Delsarte–Yudin bounds for 80 particles on the sphere S⁵ with the Yukawa repulsion exp(−2.5r)/r

N = 80 classical particles lie on the unit sphere in ℝ⁶, and r is the chord between two. The energy E sums exp(−2.5r)/r over all 3160 pairs, and E₀ is its minimum.

Bounds are rounded outwards (lower ones down, upper ones up). Gaps come from the printed bounds, and shares of the gap are rounded so that they add up.

Write exp(−2.5r)/r as f(t), with t = x·y = 1 − r²/2. The zonal polynomials of S⁵ are P₁ = t, P₂ = (6t² − 1)/5, P₃ = (8t³ − 3t)/5, P₄ = (80t⁴ − 48t² + 3)/35, P₅ = (24t⁵ − 20t³ + 3t)/7, P₆ = (112t⁶ − 120t⁴ + 30t² − 1)/21, P₇ = (128t⁷ − 168t⁵ + 60t³ − 5t)/15, … By the addition theorem, each structure factor S_k = 1 + (1/40) Σ_pairs P_k(t) is a sum of squares. For h = Σ c_k P_k,
E = 3200 c₀ − 40 h(1) + Σ_pairs (f − h) + 40 Σ_(k≥1) c_k S_k,
so E₀ ≥ 3200 c₀ − 40 h(1) if h ≤ f and c₁, c₂, … ≥ 0.

Where should h touch f? The uniform moments are ⟨t^j⟩ = 0, 1/6, 0, 1/16, 0, 1/32, 0, … If S₁ to S_m vanished, a particle's 79 partners would have Σ t^j = 80⟨t^j⟩ − 1 = −1, 37/3, −1, 4, −1, 3/2, −1, … up to j = m. Rule m, the Gauss or Radau quadrature for these sums, puts w partners at each root t of a polynomial. As f's derivatives are nonnegative, its Hermite interpolant there is an h ≤ f. Each has c_k ≥ 0, and proves E₀ ≥ 40 Σ w f. The last column is the rule's own 1 + Σ w P_(m+1)(t), which no real configuration can make negative. All entries are calculated from the unrounded t and w.
m | polynomial | t (w) | f(t) | lower bound | S_(m+1)
1 | 79t + 1 | −0.013 (79) | 0.02003 | 63.2 | −15
2 | (t + 1)(117t − 17) | −1 (10.9), 0.145 (68.1) | 0.003369, 0.02911 | 80.7 | −15
3 | 219t² + 15t − 34 | −0.430 (37.34), 0.361 (41.66) | 0.008627, 0.05244 | 100.26 | −4.6
4 | (t + 1)(136t² − 19t − 17) | −1 (2.56), −0.291 (43.46), 0.430 (32.98) | 0.003369, 0.01121, 0.06496 | 105.52 | −4.0
5 | 424t³ + 120t² − 129t − 15 | −0.662 (13.36), −0.109 (40.5), 0.488 (25.14) | 0.005751, 0.01620, 0.07883 | 108.587 | −0.19
6 | (t + 1)(190t³ + 48t² − 57t − 6) | −1 (0.16), −0.643 (14.02), −0.100 (39.98), 0.490 (24.84) | 0.003369, 0.005938, 0.01653, 0.07939 | 108.662 | 3.1
At m = 7, 30t⁴ + 350t³ + 87t² − 105t − 12 has a root outside (−1, 1). Rule 6 has S₈ = 2.8, S₉ = −1.2, S₁₀ = 0.40, S₁₁ = 1.5, S₁₂ = 1.3.

For an explicit h of degree 6, round the nodes to −1, −0.6, −0.6, −0.1, −0.1, 0.5, 0.5 (doubled where h is tangent). Calculated unrounded and shown to 6 decimals, f's divided differences are
order 0: 0.003369, 0.006386, 0.006386, 0.016534, 0.016534, 0.082085, 0.082085
order 1: 0.007542, 0.01092, 0.020297, 0.035384, 0.109251, 0.287297
order 2: 0.008445, 0.018755, 0.030173, 0.123113, 0.296743
order 3: 0.011455, 0.022837, 0.08449, 0.289385
order 4: 0.012646, 0.056048, 0.186268
order 5: 0.028935, 0.118381
order 6: 0.059631
h = 0.003369 + 0.007542(t + 1) + 0.008445(t + 1)(t + 0.6) + 0.011455(t + 1)(t + 0.6)² + 0.012646(t + 1)(t + 0.6)²(t + 0.1) + 0.028935(t + 1)(t + 0.6)²(t + 0.1)² + 0.059631(t + 1)(t + 0.6)²(t + 0.1)²(t − 0.5)
= 0.020554 + 0.045587t + 0.06077t² + 0.080156t³ + 0.130391t⁴ + 0.142233t⁵ + 0.059631t⁶
= 0.040695 + 0.102314 P₁ + 0.134471 P₂ + 0.124177 P₃ + 0.084998 P₄ + 0.041485 P₅ + 0.011181 P₆.
Here f − h = (t + 1)(t + 0.6)²(t + 0.1)²(t − 0.5)² f⁽⁷⁾(ξ)/5040 ≥ 0, h(1) = 0.539321 and E₀ ≥ 108.65.

Rule 6 violates S₉ ≥ 0. Linear programs go further, with h ≤ f proved in interval arithmetic.
degree | k > 6 held at S_k ≈ 0 | nearest shells t (w) with w ≥ 0.01, uncertified | lower bound | next S_k ≤ −0.002 (k ≤ 22) | seconds
9 | 9 | −0.468 (11.21), −0.068 (36.51), 0.495 (24.12) | 108.800 | S₁₀ = −0.16 | 0.04
10 | 9, 10 | −0.427 (11.01), −0.063 (35.53), 0.495 (24.07) | 108.803 | – | 0.04

The best of 1000 numerical descents has, numerically, 15 kinds of site, with t from −0.994 to 0.570. Its verified energy gives 108.803 ≤ E₀ ≤ 109.435. Random positions average 145.53, so the correlation energy (the amount that the upper bound saves) is 36.10. Relative to the correlation energy, the gap is 128% at degree 1, 80% at 2, 25% at 3, 11% at 4, 2.3% at 5, 2.1% at 6, 1.8% at 9 and 1.8% at 10.

Of the remaining gap of 0.632, Σ (f − h) supplies 59.6% (all shares are uncertified, and from unrounded values). Here the trial's pairs are assigned to the relaxed optimum's nearest shell in t:
r | partners, relaxed | partners, trial | share of gap
1.005 | 24.1 | 23.95 | 36.2%
1.458 | 35.5 | 37 | 7.7%
1.689 | 11.0 | 9.33 | 0.8%
1.852 | 8.39 | 8.73 | 14.9%
The S_k supply 40.4%. Forbidding P_k at degree 10 adds the last column to the relative gap. A 0 means zero within the solvers' tolerance.
k | c_k | relaxed S_k | trial S_k | share of gap | loss
1 | 0.0994 | 0 | 1.5×10⁻⁶ | under 0.1% | 235%
2 | 0.127 | 0 | 0.00025 | 0.2% | 113%
3 | 0.113 | 0 | 0.0069 | 4.9% | 65%
4 | 0.0687 | 0 | 0.017 | 7.2% | 22%
5 | 0.0294 | 0 | 0.091 | 17.0% | 7.4%
6 | 0 | 0.20 | 0.59 | 0% | 0
7 | 0 | 3.0 | 2.3 | 0% | 0
8 | 0 | 2.1 | 2.1 | 0% | 0
9 | 0.00596 | 0 | 0.23 | 8.8% | 0.39%
10 | 0.000966 | 0 | 0.37 | 2.3% | 0.0086%

No slack term can exceed the gap, so a ground state has every r ≥ 0.38 (by interval bounds on the last f − h; the trial's least is 0.927) and S₁ ≤ 0.632/(40c₁) ≤ 0.16, or |Σx| ≤ 3.6.